Ground-state positivity for an Ising–XXZ model on a tree of six sites

Each site has a spin ½ with Pauli matrices X, Y, Z, and a string is a product of these. Without a trial state, bound ⟨O⟩ from below in every ground state, for
  (a) H = Z₁Z₂ + Z₂Z₃ + Z₃Z₄ + Z₄Z₅ + Z₄Z₆ + 2X₂X₃ + 2Y₂Y₃ + 2X₄X₅ + 2Y₄Y₅
    O = −Z₄Z₆
  (b) H = −3Z₁Z₂ + Z₂Z₃ + Z₃Z₄ − 3Z₄Z₅ + 2Z₄Z₆ + 2X₄X₆ + 2Y₄Y₆ + X₂X₃ + Y₂Y₃
    O = Z₁Z₂

Lower bounds are rounded down. Percentages come from the rounded numbers as printed.

(a) No operator A can lower a ground state's energy E₀, so ⟨A†[H, A]⟩ = ⟨A†(H − E₀)A⟩ ≥ 0. Write Re for the Hermitian part. Take
  A₁ = 4Y₆ + iZ₄X₆
    [H, A₁] = −8iZ₄X₆ − 2Y₆ + 4Y₄X₅X₆ − 4X₄Y₅X₆
    Re(A₁†[H, A₁]) = −16 − 34Z₄Z₆ − 4X₄X₅ − 4Y₄Y₅
Let W = 7Re(A₁†[H, A₁]), and compare it with O term by term:
operator | coefficient in W | in 238·O
Z₄Z₆ | 7·(−34) = −238 | −238
X₄X₅ | 7·(−4) = −28 | 0
Y₄Y₅ | 7·(−4) = −28 | 0
1 | 7·(−16) = −112 | 0
So 238·O = W + 112 + 28X₄X₅ + 28Y₄Y₅. As ⟨W⟩ ≥ 0 and no string's mean exceeds 1 in size, ⟨O⟩ ≥ (112 − 28 − 28)/238 = 4/17 ≥ 0.2352.

Numerically (uncertified) the least mean is 0.301, of which the bound proves 78%.

(b) A commutator with H has mean 0 in any eigenstate. Take
  A₁ = 8X₁ + 7iY₁Z₂ − X₁X₂X₃ − X₁Y₂Y₃
    [H, A₁] = −48iY₁Z₂ − 42X₁ + 14Y₁Y₂X₃ − 14Y₁X₂Y₃ − 2iX₁X₂Y₃Z₄ + 2iX₁Y₂X₃Z₄
    Re(A₁†[H, A₁]) = −672 + 706Z₁Z₂ − 28Z₁Z₃ − 56Y₂Y₃ − 56X₂X₃ − 4Z₃Z₄ − 14Z₁Y₂Y₃Z₄ − 14Z₁X₂X₃Z₄ + 4Z₂Z₄
  i[H, Z₁Y₂X₃]/2 = −3X₂X₃ − Z₁Y₂Y₃Z₄ − Z₁Z₂ + Z₁Z₃, whose mean is 0
  i[H, Z₁X₂Y₃]/2 = 3Y₂Y₃ + Z₁X₂X₃Z₄ − Z₁Z₃ + Z₁Z₂, whose mean is 0
Let W = Re(A₁†[H, A₁]) − 14(i[H, Z₁Y₂X₃]/2) + 14(i[H, Z₁X₂Y₃]/2):
operator | in W | in 734·O
Z₁Z₂ | 706 − 14·(−1) + 14 = 734 | 734
Z₁Z₃ | −28 − 14 + 14·(−1) = −56 | 0
Y₂Y₃ | −56 + 14·3 = −14 | 0
X₂X₃ | −56 − 14·(−3) = −14 | 0
Z₃Z₄ | −4 | 0
Z₁Y₂Y₃Z₄ | −14 − 14·(−1) = 0 | 0
Z₁X₂X₃Z₄ | −14 + 14 = 0 | 0
Z₂Z₄ | 4 | 0
1 | −672 | 0
So 734·O = W + 672 + 56Z₁Z₃ + 14Y₂Y₃ + 14X₂X₃ + 4Z₃Z₄ − 4Z₂Z₄. Thus ⟨O⟩ ≥ (672 − 56 − 14 − 14 − 4 − 4)/734 = 290/367 ≥ 0.7901.

Numerically the least mean is 0.876, of which the bound proves 90%.